31 particles with the Yukawa repulsion exp(−2r)/r in a periodic 2D cell

31 identical classical particles lie in a periodic cell of area 31, which is a 1 : √2 rectangle. They and their images interact by v(r) = exp(−2r)/r. Enclose e₀, the least value of the energy per particle e.

Bounds, including those on the frustration, are rounded outwards (lower ones down, upper ones up). Gaps come from the printed bounds.

The edges are 4.682, 6.621, and the wave exp(2πik·x) with indices (n₁ n₂) has k² = q/43.841, where q = 2n₁² + n₂². Take Ewald's split v = s + w with s = ∫ exp(−τr²) exp(−1/τ) dτ/√(πτ) over τ > π, and let a hat denote the Fourier transform. Then e = b + ½ Σ s(r) + ½ Σ m ŵ(k). The first sum is over a particle's partners and images, averaged over particles, and the second over k ≠ 0, with m = |Σ exp(2πik·x)|²/961. The constant is b = [ŵ(0) − w(0)]/2 = 0.36505. Both sums are nonnegative, so e₀ ≥ 0.3650.

A Bravais lattice fits if its reciprocal basis has integer indices with determinant ±31. The best found are:
basis | q | first three r (partners) | ½ Σ s | ½ Σ m ŵ | e, at most
(3 5) (5 −2) | 43, 54 | 0.99 (2), 1.11 (2), 1.14 (2) | 0.016815 | 0.014602 | 0.39647
(4 −3) (1 7) | 41, 51 | 0.967 (2), 1.079 (2), 1.227 (2) | 0.01854 | 0.01600 | 0.39959
(1 6) (5 −1) | 38, 51 | 0.931 (2), 1.079 (2), 1.359 (2) | 0.0218 | 0.0186 | 0.4055
(3 −4) (4 5) | 34, 57 | 0.881 (2), 1.14 (2), 1.376 (2) | 0.0275 | 0.0231 | 0.4157
None of 304 numerical descents beats the first.

Following Delsarte and Yudin, move a function g(x) = Σ g_k cos(2πk·x)/31 from the first sum to the second. Both stay nonnegative if g lies below s summed over images and g_k ≥ −ŵ(k), and the bound rises by [g₀ − g(0)]/2. Linear programs find g, and Taylor bounds on boxes prove the inequality. Gaps are relative to the 0.0314 between b and the upper bound. Unused waves have g_k = 0, so their ½ Σ m ŵ is dropped, which is listed for the best trial on the same scale. The relaxed (dual) optimum can give an unused wave an impossible m ≤ −0.002, and the first with k² < 5.5 is named.
q up to | waves | lower bound | gap | dropped | violated | seconds
12 | 30 | 0.3683 | 90% | 46% | m(0 4) = −0.24 | 0.1
27 | 64 | 0.3781 | 59% | 46% | m(2 5) = −0.42 | 0.3
49 | 106 | 0.3809 | 50% | 19% | m(2 7) = −0.089 | 0.5
98 | 212 | 0.39353 | 9.4% | under 0.1% | m(3 9) = −0.23 | 0.5
147 | 328 | 0.39400 | 7.9% | under 0.1% | m(5 10) = −0.099 | 0.8
219 | 492 | 0.39403 | 7.8% | under 0.1% | m(10 5) = −0.10 | 1.4
So 0.39403 ≤ e₀ ≤ 0.39647.

Some waves of the best certificate, with m averaged over those related by symmetry (uncertified; 0 means zero within the solvers' tolerance):
indices | number | q | k | ŵ | ŵ + g_k | m, relaxed | m, trial
(0 1) | 2 | 1 | 0.151 | 1.07 | 1.11 | 0 | 0
(1 0) | 2 | 2 | 0.214 | 0.878 | 0.909 | 0 | 0
(1 1) | 4 | 3 | 0.262 | 0.732 | 0.758 | 0 | 0
(3 4) | 4 | 34 | 0.881 | 0.0202 | 0.00731 | 0 | 0
(0 6) | 2 | 36 | 0.906 | 0.0167 | 0.00512 | 0 | 0
(4 2) | 4 | 36 | 0.906 | 0.0167 | 0.00470 | 0 | 0
(1 6) | 4 | 38 | 0.931 | 0.0139 | 0.0030 | 0 | 0
(4 3) | 4 | 41 | 0.967 | 0.0105 | 0.00095 | 0 | 0
(3 5) | 4 | 43 | 0.990 | 0.00877 | 0 | 0.013 | 0.50
(2 6) | 4 | 44 | 1.002 | 0.00801 | 0 | 0.12 | 0
(4 4) | 4 | 48 | 1.046 | 0.00559 | 0 | 0.28 | 0
(0 7) | 2 | 49 | 1.057 | 0.00512 | 0 | 0.16 | 0
(5 0) | 2 | 50 | 1.068 | 0.00468 | 0 | 0.12 | 0
(1 7) | 4 | 51 | 1.079 | 0.00429 | 0 | 0.21 | 0
(5 1) | 4 | 51 | 1.079 | 0.00429 | 0 | 0.20 | 0
(3 6) | 4 | 54 | 1.110 | 0.00329 | 0 | 0.28 | 0
(5 2) | 4 | 54 | 1.110 | 0.00329 | 0 | 0.16 | 0.50
(2 7) | 4 | 57 | 1.140 | 0.00254 | 0 | 0.066 | 0.50
(4 5) | 4 | 57 | 1.140 | 0.00254 | 0 | 0.054 | 0
(5 3) | 4 | 59 | 1.160 | 0.00213 | 0 | 0.0025 | 0
(8 3) | 4 | 137 | 1.768 | 3.74×10⁻⁶ | 9.2×10⁻⁵ | 0 | 0.50
Over all waves, and from unrounded values, the trial's ½ Σ (ŵ + g_k) m is 6% of the gap, with 4% from (8 3), and its pairs' s − g is the rest.

The infinite triangular crystal has e = 0.393543. This cell provably frustrates it, by between 0.00048 and 0.0030 per particle.